Raising a 2-RDM bound without knowing the answer: the valence electrons of BSi⁺ at 2.95 Å

BSi⁺, with its nuclei 2.95 Å apart along z. We keep 6 electrons in 8 atom-centred combinations of ROHF/cc-pVDZ orbitals of the triplet, and freeze the other 12. They are 1 = s(B), 2 = s(Si), 3 = px(B), 4 = px(Si), 5 = py(B), 6 = py(Si), 7 = pz(B), 8 = pz(Si).

H = Σ h_pq E_pq + ½ Σ (pq|rs)(E_pq E_rs − δ_qr E_ps), where E_pq = a_p†a_q + b_p†b_q, and a and b annihilate up and down electrons. Our bounds are for this finite model, defined by these rounded integrals, with h_pq = h_qp, (pq|rs) = (qp|rs) = (rs|pq) and all others zero. Repulsion integrals under 3 were replaced by their mean field. All energies are in millihartree.
h11 = −2086, h22 = −2155, h33 = −1807, h44 = −1773, h55 = −1807, h66 = −1773, h77 = −1853, h88 = −1819, h12 = −8, h17 = −127, h18 = 46, h27 = −39, h28 = 107, h34 = −10, h56 = −10, h78 = 61
(11|11) = 497, (11|22) = 183, (11|33) = 468, (11|44) = 174, (11|55) = 468, (11|66) = 174, (11|77) = 479, (11|88) = 184, (22|22) = 423, (22|33) = 177, (22|44) = 374, (22|55) = 177, (22|66) = 374, (22|77) = 186, (22|88) = 385, (33|33) = 476, (33|44) = 170, (33|55) = 427, (33|66) = 168, (33|77) = 437, (33|88) = 177, (44|44) = 366, (44|55) = 168, (44|66) = 325, (44|77) = 175, (44|88) = 333, (55|55) = 476, (55|66) = 170, (55|77) = 437, (55|88) = 177, (66|66) = 366, (66|77) = 175, (66|88) = 333, (77|77) = 499, (77|88) = 188, (88|88) = 386
(13|13) = 98, (15|15) = 98, (17|17) = 100, (24|24) = 81, (26|26) = 81, (28|28) = 83, (35|35) = 24, (37|37) = 25, (46|46) = 21, (48|48) = 21, (57|57) = 25, (68|68) = 21, (78|78) = 4
(11|12) = −5, (11|17) = 8, (11|18) = −7, (11|27) = −14, (11|28) = −39, (11|34) = −7, (11|56) = −7, (22|12) = −4, (22|17) = 33, (22|18) = 9, (22|27) = 5, (22|28) = −9, (33|12) = −5, (33|17) = 5, (33|18) = −6, (33|27) = −13, (33|28) = −36, (33|34) = −8, (33|56) = −6, (44|12) = −3, (44|17) = 28, (44|18) = 7, (44|27) = 4, (44|28) = −6, (55|12) = −5, (55|17) = 5, (55|18) = −6, (55|27) = −13, (55|28) = −36, (55|34) = −6, (55|56) = −8, (66|12) = −3, (66|17) = 28, (66|18) = 7, (66|27) = 4, (66|28) = −6, (77|12) = −3, (77|18) = −9, (77|27) = −15, (77|28) = −42, (77|34) = −6, (77|56) = −6, (88|17) = 35, (88|18) = 9, (88|27) = 7, (88|28) = 7
(12|17) = −5, (12|28) = 4, (13|14) = −3, (13|24) = 8, (13|47) = 5, (13|48) = −4, (15|16) = −3, (15|26) = 8, (15|67) = 5, (15|68) = −4, (17|27) = 4, (17|28) = −12, (17|34) = 4, (17|56) = 4, (17|78) = −9, (18|28) = 6, (24|37) = 3, (24|38) = −4, (26|57) = 3, (26|58) = −4, (28|34) = −4, (28|56) = −4, (28|78) = 10

We want a good lower bound on the energy E of the lowest triplet, and will compare with a trial state only at the end. The variational 2-RDM (two-electron reduced density matrix) lower bound, or bootstrap, is a semidefinite program. Its unknowns are the one- and two-body moments (expectation values), and it minimizes ⟨H⟩ under conditions that the true state meets. The moments that it finds, the minimizer, need not be those of any state. They can be taken real, and averaged over spin rotations and the changes of orbitals' signs that leave H unchanged. For an open shell, averaging over rotations makes the program smaller but the bound weaker. We start with the sum rules ⟨N⟩ = 6, ⟨E_pq N⟩ = 6⟨E_pq⟩ and ⟨S²⟩ = 2, and with ⟨O†O⟩ ≥ 0 for every O that removes two electrons (the P condition), adds two (Q) or moves one (G). At each step we try further conditions, going on to larger ones, up to a limit, if none gains much. We shortlist them by their results, and from that list keep the cheapest that gains at least three quarters as much as the best.

For orbital 1, say, n1 = E11, m1 = 2 − n1, q1 = n1 − 1, S1 is its spin, and z1 and s1 project on zero and single occupation. Numbers are computed in floating point unless they are called proved. Proved bounds are rounded outwards. Unproved energies and gains can be off by 1 in their last digit, as we round them so that they add up. Working uses the printed numbers, an expectation value given without working uses the unrounded moments, and a 0 may be a small number rounded.

Step 1. P, Q and G give −8244.112. We show a few of the moments, rounded, in units of 10⁻⁴.
moment | meaning | minimizer
q4 | excess electrons in px(Si) | −5479
q6 | excess electrons in py(Si) | −5479
q7 | excess electrons in pz(B) | −4872
q4q7 | excess electrons in px(Si) times excess electrons in pz(B) | 3152
q6q7 | excess electrons in py(Si) times excess electrons in pz(B) | 3152
q4q6 | excess electrons in px(Si) times excess electrons in py(Si) | 1919
S1·S8 | spin correlation of s(B) and pz(Si) | −685
S4·S8 | spin correlation of px(Si) and pz(Si) | 653
S6·S8 | spin correlation of py(Si) and pz(Si) | 653
E87 | an electron from pz(B) to pz(Si) | −4115
E31² | a pair from s(B) to px(B) | −3388
E51² | a pair from s(B) to py(B) | −3388

Erdahl's T1 condition is ⟨O†O + OO†⟩ ≥ 0 for any sum O of products of three annihilators. The three-body terms cancel. T2 is like T1, but for products of a creator followed by two annihilators. The negative eigenvalues of the whole T1 matrix, over spin orbitals, add up to −4825 in those units, with most weight on products of the orbitals 246 (13%), 248 (6%), 268 (6%) and 278 (5%). Those of T2 add up to −37710, led by 1†18 (3%), 1†17 (3%), 2†27 (3%) and 2†28 (2%).

To find the numbered tests, we scan thousands of simple inequalities at the minimizer, and pick a few that it breaks, favouring short ones with a large estimated gain.

(1) X = m2 − q4 − q6 − q8 − 1, or 4 less the electrons in s(Si), px(Si), py(Si) and pz(Si), takes integer values, so X² ≥ X.
⟨X⟩ = ⟨m2 − q4 − q6 − q8 − 1⟩ = 1713 − (−5479) − (−5479) − (−2985) − 10000 = 5656
⟨X²⟩ = ⟨4 − m2 + 2 q4 + 2 q6 + 2 q8 + 2 z2 − s4 − s6 − s8 − 2 m2q4 − 2 m2q6 − 2 m2q8 + 2 q4q6 + 2 q4q8 + 2 q6q8⟩ = 40000 − 1713 + 2(−5479) + 2(−5479) + 2(−2985) + 2(576) − 4252 − 4252 − 6637 − 2(82) − 2(82) − 2(7) + 2(1919) + 2(1253) + 2(1253) = 4920
⟨½X(X − 1)⟩ = ½(4920) − ½(5656) = −368, which is impossible.

(2) W = S2·S7 − S2·S6 vanishes unless s(Si) has an unpaired electron. If only orbital 7 has one too, W ≥ −¾, and if only 6 has, W ≥ −¼. If both have, W is 0 in the quartet and ±½√3 in the doublets. So, rounding down, W ≥ −⅞ s2.
⟨⅞ s2 + S2·S7 − S2·S6⟩ = ⅞(562) + (−515) − 251 ≈ −274, which is impossible.

Braces limit O to some orbitals. Three sets in braces give the orbitals for each of O's three factors. Doublet or quartet limits O to that spin. We can ask that a few orbitals have a positive reduced density matrix, with only the electron numbers and spins that the other orbitals can complete. Its higher moments are new unknowns, shared with any other condition on those orbitals. A triangle inequality says that the probabilities of an occupation pattern on three spin orbitals and of its opposite have a nonnegative sum.
A condition's cost is its number of Lagrange multipliers: one for an equation or inequality, and r(r + 1)/2 for each spin block with r rows, which makes 6304 for P, Q and G. Its least eigenvalue is that of its matrix at the current minimizer, in the moments' units, with a row for each distinct product of operators. Its gain is the rise in the bound when we add it and solve again. A density matrix has a row for each allowed state. Higher moments are chosen to make the least eigenvalue as large as possible, even where kept conditions share them.
To search for good orbitals for a type of condition, we estimate the gains of many choices, solve with up to three of the most promising, and list the best. Other candidates may just take the orbitals of a numbered test. In all we solve with 12 conditions, and list 9.
condition | cost | least eigenvalue | gain
(2) alone | 1 | – | 0.671
(1) alone | 1 | – | 3.033
density matrix of {1,7,8} | 104 | −20 | 3.239
T1 on {2,4,6,7} | 220 | −179 | 1.146
quartet T2 on {1,2,7,8} | 300 | −224 | 3.232
T2 on {1,7,8} | 423 | −247 | 2.368
density matrix of {2,4,6,8} | 879 | −4.6 | 7.271
T2 on {1,2,7}†{1,7,8}{2,7,8} | 1074 | −270 | 4.955
all triangle inequalities | 1120 | −83 | 0.347
We keep the density matrix of {2,4,6,8}, and the bound rises to −8236.841.

Step 2. The unit is now 10⁻³. From here on we mostly pick moments that have changed a lot, or that a test below depends on.
moment | meaning | last minimizer | minimizer
m2 | holes in s(Si) | 171 | 141
S2·S7 | spin correlation of s(Si) and pz(B) | −52 | −54
S4·S7 | spin correlation of px(Si) and pz(B) | 14 | 29
S7·S8 | spin correlation of pz(B) and pz(Si) | −51 | −32
E72 | an electron from s(Si) to pz(B) | 271 | 301

The negative eigenvalues of T1 add up to −393, led by 246 (8%), 248 (5%), 268 (5%) and 278 (4%). Those of T2 add up to −3287, led by 1†18 (3%), 1†17 (2%), 2†27 (2%) and 2†28 (2%).

(3) The spin of pz(B) can couple to s(Si) only while that holds one electron, and S2·S7 is −¾ in a singlet and ¼ in a triplet. So S2·S7 ≥ −¾ s2.
⟨¾ s2 + S2·S7⟩ = ¾(63) + (−54) = −6.75, which is impossible.

We solve with 12 conditions, and list 8.
condition | cost | least eigenvalue | gain
(3) alone | 1 | – | 0.118
(3) for every choice of orbitals | 56 | – | 0.118
density matrix of {1,7,8} | 104 | −2.3 | 2.278
T2 on {1,2}†{1,8}{1,2,7,8} | 355 | −14 | 1.569
density matrices of {1,2,7}, {1,7,8}, {2,6,7} and {2,7,8} | 416 | −2.3 | 4.774
T2 on {1,7,8} | 423 | −26 | 1.599
T1 on {1,2,6,7,8} | 875 | −12 | 0.370
T2 on {1,2,7}†{1,7,8}{2,7,8} | 1074 | −20 | 3.638
We keep the density matrices of {1,2,7}, {1,7,8}, {2,6,7} and {2,7,8}, and the bound rises to −8232.067.

Step 3. The unit is now 10⁻⁴.
moment | meaning | last minimizer | minimizer
s7 | pz(B) singly occupied | 4711 | 4180
S1·S7 | spin correlation of s(B) and pz(B) | 244 | 104
S5·S8 | spin correlation of py(B) and pz(Si) | 21 | 129
E21 | an electron from s(B) to s(Si) | 192 | 274
E87 | an electron from pz(B) to pz(Si) | −4317 | −4371

The negative eigenvalues of T1 add up to −2973, led by 246 (10%), 248 (7%), 244 (5%) and 247 (4%). Those of T2 add up to −29958, led by 1†18 (2%), 1†17 (2%), 7†78 (1%) and 2†28 (1%).

We solve with 8 conditions, and list 5.
condition | cost | least eigenvalue | gain
quartet T2 on {1,2,7,8} | 300 | −184 | 1.413
T2 on {2,4,7} | 423 | −44 | 0.110
T1 on {1,2,4,7,8} | 875 | −98 | 0.236
density matrix of {1,2,7,8} | 879 | −4.7 | 4.876
T2 on {1,2,7,8}†{1,2,8}{1,7,8} | 1896 | −184 | 1.786
We keep the density matrix of {1,2,7,8}, and the bound rises to −8227.191.

Step 4. The unit is now 10⁻³.
moment | meaning | last minimizer | minimizer
S1·S4 | spin correlation of s(B) and px(Si) | 13 | 2
S1·S6 | spin correlation of s(B) and py(Si) | 10 | −6
S7·S8 | spin correlation of pz(B) and pz(Si) | −33 | −14
E31² | a pair from s(B) to px(B) | −314 | −317
E51² | a pair from s(B) to py(B) | −313 | −316

The negative eigenvalues of T1 add up to −194, led by 246 (17%), 244 (8%), 115 (7%) and 113 (7%). Those of T2 add up to −1899, led by 1†13 (2%), 5†34 (2%), 3†56 (2%) and 5†56 (2%).

T2′ extends T2 by letting each of its two squares add its own single annihilators, on any of the same orbitals, to O.
We solve with 16 conditions, and list 11.
condition | cost | least eigenvalue | gain
density matrices of {1,3,8}, {1,5,8} and {2,4,7} | 312 | −0.86 | 1.190
density matrices of {1,3,8}, {1,5,8}, {2,4,7} and {5,6,7} | 416 | −0.86 | 1.284
T2 on {3,4,5,6}†{3,5}{7,8} | 664 | −8.6 | 0.141
T1 on {1,2,4,6,7} | 875 | −6.8 | 0.216
density matrix of {3,4,5,6} | 879 | −0.51 | 0.943
T2′ on {3,4,5,6}†{3,5}{3,4,5,6} | 1806 | −17 | 0.532
T2 on {1,2,7,8}†{1,2,8}{1,7,8} | 1896 | 0.79 | 0.000
T1 on {1,3,4,5,6,7} | 2695 | −6.7 | 0.261
T2′ on {1,3,5,7,8} | 10455 | −26 | 4.696
T2 on {2,3,4,5,6}†{3,5,6}{1,3,4,5,7,8} | 15730 | −17 | 0.759
all of T1 | 15792 | −13 | 1.766
The last addition has cut the gain of T2 on {1,2,7,8}†{1,2,8}{1,7,8} from 1.786 to 0.000. We keep T2′ on {1,3,5,7,8}, and the bound rises to −8222.495.

Step 5. The unit is now 10⁻⁴.
moment | meaning | last minimizer | minimizer
S1·S6 | spin correlation of s(B) and py(Si) | −61 | 7
S4·S5 | spin correlation of px(Si) and py(B) | −27 | 39
S4·S7 | spin correlation of px(Si) and pz(B) | 355 | 203
E72 | an electron from s(Si) to pz(B) | 2783 | 2889
E87 | an electron from pz(B) to pz(Si) | −4149 | −4216

The negative eigenvalues of T1 add up to −1592, led by 246 (19%), 234 (10%), 244 (10%) and 248 (9%). Those of T2 add up to −18086, led by 3†34 (2%), 3†56 (2%), 5†34 (2%) and 5†56 (2%).

We solve with 8 conditions, and list 7.
condition | cost | least eigenvalue | gain
density matrices of {1,3,4}, {2,4,7}, {3,4,6} and {4,5,6} | 416 | −6.7 | 0.923
density matrix of {2,3,4,7} | 879 | −2.7 | 1.120
all triangle inequalities | 1120 | 44 | 0.000
T2 on {1,2,3,4,7} | 9150 | −130 | 0.729
all of T1 | 15792 | −118 | 0.796
T2′ on {1,2,3,5,7,8} | 30201 | −147 | 2.753
T2′ on {1,2,3,4,5}†{2,3,4,5,6}{1,2,3,4,6,7,8} | 48916 | −189 | 2.305
We keep T2′ on {1,2,3,5,7,8}, and the bound rises to −8219.742.

Step 6.
moment | meaning | last minimizer | minimizer
m1m2 | holes in s(B) times holes in s(Si) | 892 | 426
m2q7 | holes in s(Si) times excess electrons in pz(B) | −185 | −371
S7·S8 | spin correlation of pz(B) and pz(Si) | −145 | −77
E71 | an electron from s(B) to pz(B) | −198 | −167
E51² | a pair from s(B) to py(B) | −2860 | −2878

The negative eigenvalues of T1 add up to −1474, led by 246 (20%), 125 (13%), 123 (11%) and 244 (8%). Those of T2 add up to −14229, led by 3†34 (2%), 4†15 (2%), 5†56 (2%) and 5†34 (2%).

condition | cost | least eigenvalue | gain
quartet T2 on {2,3,4,5,6,7}†{1,3,4,5,6,7,8}{2,3,4,5,6,7,8} | 14196 | −106 | 0.609
all of T1 | 15792 | −123 | 0.635
T2′ on {1,2,3,4,5}†{2,3,4,5,6}{1,2,3,4,6,7,8} | 48916 | −168 | 1.641
T2 on {2,3,4,5,6,8}†{2,3,4,5,7}{1,3,4,5,6,8} | 57411 | −151 | 1.290
We keep T2′ on {1,2,3,4,5}†{2,3,4,5,6}{1,2,3,4,6,7,8}, and the bound rises to −8218.101.

We stop here, as the conditions' gains have become small next to their total so far.

How much is still missing? The bound has risen by 26.011, while the sum of T2's negative eigenvalues, in units of 10⁻³, has gone from −3771 to −412. But that sum can't see what T2 itself misses, so a small one doesn't mean a small gap. To know, we need an upper bound.
A configuration lists the number of electrons in each orbital. The upper bound comes from a trial state, here an equal mixture of the two degenerate lowest triplet eigenvectors, at −8202.091. Its main configurations, with their weights rounded down, are 22010001 19.1%, 22000101 19.1%, 22010010 17.9%, 22000110 17.9%, 22100001 2.6%, 22001001 2.6%. So the gap was 42.021 and is now 16.010, with 62% of it closed.

These six additions cost 91746. Leaving out each addition in turn would lose 2.567, 0.138, 0.606, 0.000, 2.089 and 1.641. So T2′ on {1,3,5,7,8} could now be dropped. For comparison, P, Q and G would leave 35.912 with all of T1 at a cost of 15792, or 10.661 with all of T2′ at a cost of 164856.

For the member of the multiplet with Sz = S, which S₊ annihilates, instead of the average over rotations, P, Q and G alone would cost 18200 and leave an energy gap of 22.292.

For the conditions that we kept, the Lagrange multipliers write H as a constant plus terms with nonnegative expectation values (a sum-of-squares certificate, too long to print). Rounding them and the trial state, checking in exact arithmetic and rounding the result outwards proves −8218.102 ≤ E ≤ −8202.090.
Evaluating the certificate in the trial state shows where the remaining gap is, rounded so as to add up: 1.954 in P, 0.224 in Q, 4.336 in G, 2.901 in the density matrix of {2,4,6,8}, 0.214 in the density matrices of {1,2,7}, {1,7,8}, {2,6,7} and {2,7,8}, 0.387 in the density matrix of {1,2,7,8}, 2.542 in T2′ on {1,2,3,5,7,8} and 3.452 in T2′ on {1,2,3,4,5}†{2,3,4,5,6}{1,2,3,4,6,7,8}. The other condition has under 0.001.